¹²¹Pr in the d5/2–g7/2 shell model with a surface delta force

¹²¹Pr is modelled as nine protons and twelve neutrons outside an inert ¹⁰⁰Sn core, in the finite basis of the orbits 1d5/2 and 0g7/2 at ε = 0 and 0.2 MeV. They interact only through the surface delta force −4πA δ(Ω₁₂), with all radial integrals set to 1 and A = 0.3 MeV for pairs of isospin 0 and 0.25 MeV for isospin 1. Bound the ground-state energy E, the lowest of 14,835 levels.

After allowing for any numerical error, bounds are rounded outwards (lower ones down, upper ones up). Gaps come from the printed numbers, and each set of other percentages is rounded to sum to 100%, counting any unlisted rest.

Diagonal elements of the interaction V, in MeV:
d5/2–d5/2, J = 0…5: −0.75, −0.49, −0.17, −0.27, −0.07, −0.43
d5/2–g7/2, J = 1…6: −1.54, −0.56, −0.37, −0.38, −0.16, −0.49 (T = 0) and 0, −0.06, 0, −0.13, 0, −0.35 (T = 1)
g7/2–g7/2, J = 0…7: −1.00, −0.63, −0.24, −0.30, −0.12, −0.28, −0.06, −0.49
Between J = 0 pairs in d5/2, g7/2, V ≈ [−0.75, −0.87; −0.87, −1.00].

Average over all determinants of protons (d5/2)⁶ (g7/2)³, neutrons (d5/2)⁶ (g7/2)⁶. Pair counts times means of the unrounded V, isospin 0 then 1, are 21·(−0.3857) + 45·(−0.1500) for d5/2–d5/2, 27·(−0.4500) + 81·(−0.1250) for d5/2–g7/2 and (81/8)·(−0.4000) + 25.875·(−0.1429) for g7/2–g7/2. With Σε = 1.8, this centroid gives E ≤ −43.07.

H is the sum over 210 pairs of V + (ε₁ + ε₂)/20, whose lowest eigenvalues, with their (J, T), are at least −2.089 (1, 0), −1.739 (0, 1), −0.553 (1, 0), −0.551 (2, 0) and −0.546 (3, 0). So E ≥ 210·(−2.089) ≥ −438.69. By Sasaki's bound one pair state holds at most (21 − 1)/2 = 10 pairs, so filling the multiplets gives E ≥ 30·(−2.089) + 30·(−1.739) + 30·(−0.553) + 50·(−0.551) + 70·(−0.546) ≥ −197.20.

Minimizing ⟨H⟩ over two-body density matrices that obey necessary conditions gives a lower bound. Coupled to good angular momentum, the matrix has 43 entries, with ⟨T²⟩ ≥ 15/4. D, Q and G require ⟨O†O⟩ ≥ 0 for O = aa, a†a† and a†a, and T1 and T2 require ⟨O†O + OO†⟩ ≥ 0 for a†a†a† and a†a†a, in blocks labelled by the rank and isospin of O. Where a row's optimum clearly violates a block not yet imposed, one is named. The last row gives up isospin averaging, to fix exactly Z = 9 valence protons.
conditions | blocks, largest size | E ≥ | gap | violated eigenvalue | time
D | 14, 3 | −385.59 | 7546% | G(1, 0): −14 | 20 ms
DQ | 28, 3 | −76.89 | 655% | G(1, 0): −1.3 | 40 ms
DG | 30, 4 | −50.96 | 76% | Q(4, 1): −0.16 | 60 ms
DQG | 44, 4 | −50.32 | 62% | T2(1/2, 1/2): −0.14 | 70 ms
+T1 | 63, 17 | −50.32 | 62% | T2(1/2, 1/2): −0.14 | 0.2 s
+T2 | 84, 49 | −49.34 | 40% | – | 0.6 s
+sharp Z | 88, 97 | −48.65 | 25% | – | 7 s
From above, Hartree–Fock (0.6 s) gives −45.01 and diagonalization (14,835 states, 3 s) gives −47.55. So −48.65 ≤ E ≤ −47.55 MeV, with the lower bound from the +sharp Z row, whose own certificate isn't printed. Gaps to that upper bound are shares of 4.48 MeV, the trial state's gain below the centroid.

In the trial state, the DQG certificate's squares make up its gap of 2.77 MeV (G 89%, Q 11%). Of its 16 G blocks, these matter most. Listed, from unrounded values, are the lowest eigenvalue at the DQ optimum, the MeV lost if the block is dropped, its squares' value in the trial state, and the main transitions in its leading square.
block | eigenvalue | loss | value | transitions
(1, 0) | −1.25 | 4.5 | 0.27 | 38% g7/2→d5/2, 28% d5/2→g7/2, 24% g7/2→g7/2
(5, 0) | −1.25 | 3.3 | 0.30 | 36% g7/2→d5/2, 27% g7/2→g7/2, 25% d5/2→g7/2
(3, 0) | −1.25 | 1.5 | 0.20 | 45% g7/2→g7/2, 31% d5/2→d5/2, 15% g7/2→d5/2
(1, 1) | −0.25 | 0.31 | 1.06 | 35% g7/2→d5/2, 30% d5/2→g7/2, 25% g7/2→g7/2
(2, 1) | −0.25 | 0.072 | 0.40 | 51% g7/2→g7/2, 37% d5/2→d5/2, 9% g7/2→d5/2
(6, 1) | −0.25 | 0.038 | 0.20 | 51% g7/2→d5/2, 35% d5/2→g7/2, 14% g7/2→g7/2
(4, 1) | −0.25 | 0.025 | 0.04 | 35% g7/2→g7/2, 25% d5/2→d5/2, 23% g7/2→d5/2

The orbits' occupations (uncertified), and the number of pairs in the fullest J = 0 isotriplet, with I the total spin:
optimum | d5/2 | g7/2 | pairs | ⟨I²⟩
DQ | 9.10 | 11.90 | 16.50 | −437.9
DQG | 9.17 | 11.83 | 2.07 | 0.0
+T1 | 9.17 | 11.83 | 2.07 | 0.0
+T2 | 9.45 | 11.55 | 3.01 | 0.1
Hartree–Fock | 9.84 | 11.16 | 2.24 | 42.8
diagonalization | 9.66 | 11.34 | 3.45 | 15.8
The +T2 optimum is still no state, as an odd number of nucleons has ⟨I²⟩ ≥ 3/4.

With ⟨H⟩ ≤ −47.55 added, the last rung proves that the lowest state has, on average, 7.28 to 11.29 nucleons in d5/2 and 9.71 to 13.72 in g7/2. So d5/2 holds at least 0.71 fewer than the 12 of simple filling.